Quantum bond vibrations in a C₃₀H₁₈⁻ skeleton with seven six-membered rings

In a Su–Schrieffer–Heeger model without Coulomb terms, 31 π electrons in all, each of spin ½, move on 30 carbon atoms, bonded along 1–2–3–4–5–6–7–8–9–10–11–12–13–14–15–16–17–18–1, 3–16, 6–15, 9–14, 11–22–23–24–25–26–27–28–29–30–25, 12–19–20–21–22, 21–26. The one-electron matrix h has −t on each of the 36 bonds, and each t is the coordinate of its own untruncated oscillator, with the potential (t − 1)²/κ and the quantum ω. In units of an unstrained bond's hopping, κ = 0.8 and ω = 0.05. Enclose the ground energy E, counted from the free oscillators' zero-point energy.

Bounds are rounded outwards (lower ones down, upper ones up), and both terms of a bond's energy are rounded so as to lower it. The tables' gaps come from the printed numbers.

At t = 1, det(x + h) = (x² − 2)²(x²⁶ − 32x²⁴ + 444x²² − 3520x²⁰ + 17705x¹⁸ − 59379x¹⁶ + 135969x¹⁴ − 214240x¹² + 231214x¹⁰ − 167987x⁸ + 79414x⁶ − 22957x⁴ + 3594x² − 225). The occupied Hückel levels are −2.566, −2.437, −2.186, −1.951, −1.676, −1.573, −1.414, −1.414, −1.224, −1.189, −0.954, −0.851, −0.716, −0.617, −0.409, 0.409, the last singly, which before rounding give −41.947. A Lewis structure that doubles 1–18, 2–3, 4–5, 6–15, 7–8, 9–10, 11–22, 12–19, 13–14, 16–17, 20–21, 23–24, 25–30, 26–27, at t = 1.8, gives E ≤ −14·2.8 = −39.2.

At any geometry the electrons' energy is at least −tr|X| + μ, with X = h − μ, and tr|X| ≤ tr(A + XA⁻¹X)/2 for every matrix A > 0. That is quadratic in the t's, so H lies above a set of softened harmonic oscillators. For μ = 0 and a diagonal A, each atom adds −A/2. A bond gains −ct², with c the mean of 1/A on its two atoms, and its ground energy is −c/(1 − κc) + (ω/2)(√(1 − κc) − 1).
A = 2.4, as in McClelland's bound, gives E ≥ −30·1.2 − 36(0.625 + 0.0046) = −58.6656. Better, take A = 2.2 on the 18 atoms with two bonds and 2.6 on the twelve atoms with three bonds:
ten bonds of type 2–2: c = 5/11, 1 − κc = 7/11, energy −0.7143 − 0.0051
16 bonds of type 2–3: c = 60/143, 1 − κc = 95/143, energy −0.6316 − 0.0047
ten bonds of type 3–3: c = 5/13, 1 − κc = 9/13, energy −0.5556 − 0.0042
So E ≥ −(18·2.2 + 12·2.6)/2 − 10·0.7194 − 16·0.6363 − 10·0.5598 = −58.3728.

From above, relaxing the bonds to t = 1 + κp, with p the bond order, moves the levels to −3.69, −3.52, −3.20, −2.88, −2.49, −2.35, −2.09, −2.08, −1.80, −1.72, −1.44, −1.29, −1.10, −0.99, −0.65, 0.65, at an elastic cost of 10.005. From the unrounded levels, that determinant gives E ≤ −51.925, and mixing in states with one phonon and one electron–hole pair gives E ≤ −51.994 (60 ms). The tables give upper minus lower bound relative to the upper bound's gain over Hückel, here 10.047. The choice A = |X|, with μ at the Fermi level, makes the inequality exact at one geometry, but here μ lies on the half-filled level, so |X| is singular. The first two rows are worked above, and the last bound is a separate certificate with a full matrix A.
A | E ≥ | gap
a number | −58.6656 | 66%
by number of bonds | −58.3728 | 63%
optimized (0.1 s) | −52.401 | 4.1%

The optimized A leaves frequencies of 0.29 to 0.81 times ω. Against the determinant it loses 0.476, 28% of that in the potential's minimum and 72% in zero-point energy, while the phonon admixture gains 0.069. Uncertified:
bonds | relaxed t | mean t in the lower bound
1–2, 29–30 | 1.57 | 1.57
1–18 | 1.48 | 1.48
2–3, 25–30 | 1.46 | 1.45
3–4 | 1.37 | 1.38
3–16, 25–26 | 1.45 | 1.44
4–5 | 1.64 | 1.62
5–6 | 1.39 | 1.40
6–7 | 1.43 | 1.41
6–15, 16–17 | 1.45 | 1.45
7–8 | 1.59 | 1.60
8–9 | 1.42 | 1.40
9–10 | 1.45 | 1.47
9–14, 11–12 | 1.41 | 1.40
10–11 | 1.50 | 1.50
11–22 | 1.37 | 1.36
12–13 | 1.46 | 1.47
12–19 | 1.42 | 1.41
13–14 | 1.49 | 1.49
14–15, 15–16 | 1.38 | 1.38
17–18 | 1.58 | 1.57
19–20 | 1.57 | 1.58
20–21 | 1.45 | 1.43
21–22 | 1.44 | 1.45
21–26 | 1.35 | 1.36
22–23 | 1.43 | 1.42
23–24 | 1.61 | 1.60
24–25 | 1.39 | 1.39
26–27 | 1.47 | 1.46
27–28 | 1.56 | 1.56
28–29 | 1.49 | 1.48

one change | range of relaxed t | E ≥, optimized A | E ≤ | gap
ω = 0.03 | as above | −52.258 | −51.967 | 2.9%
ω = 0.3 | as above | −53.810 | −52.273 | 15%
ω = 0.5 | as above | −54.778 | −52.450 | 22%
ω = 1 | as above | −57.000 | −52.795 | 39%
κ = 0.1 | 1.05 to 1.08 | −43.289 | −43.203 | 6.8%
κ = 0.2 | 1.09 to 1.15 | −44.599 | −44.459 | 5.6%
κ = 0.3 | 1.14 to 1.23 | −45.904 | −45.715 | 5.0%
κ = 1.2 | 1.51 to 1.98 | −57.607 | −57.023 | 3.9%
κ = 1.5 | 1.63 to 2.25 | −61.538 | −60.801 | 3.9%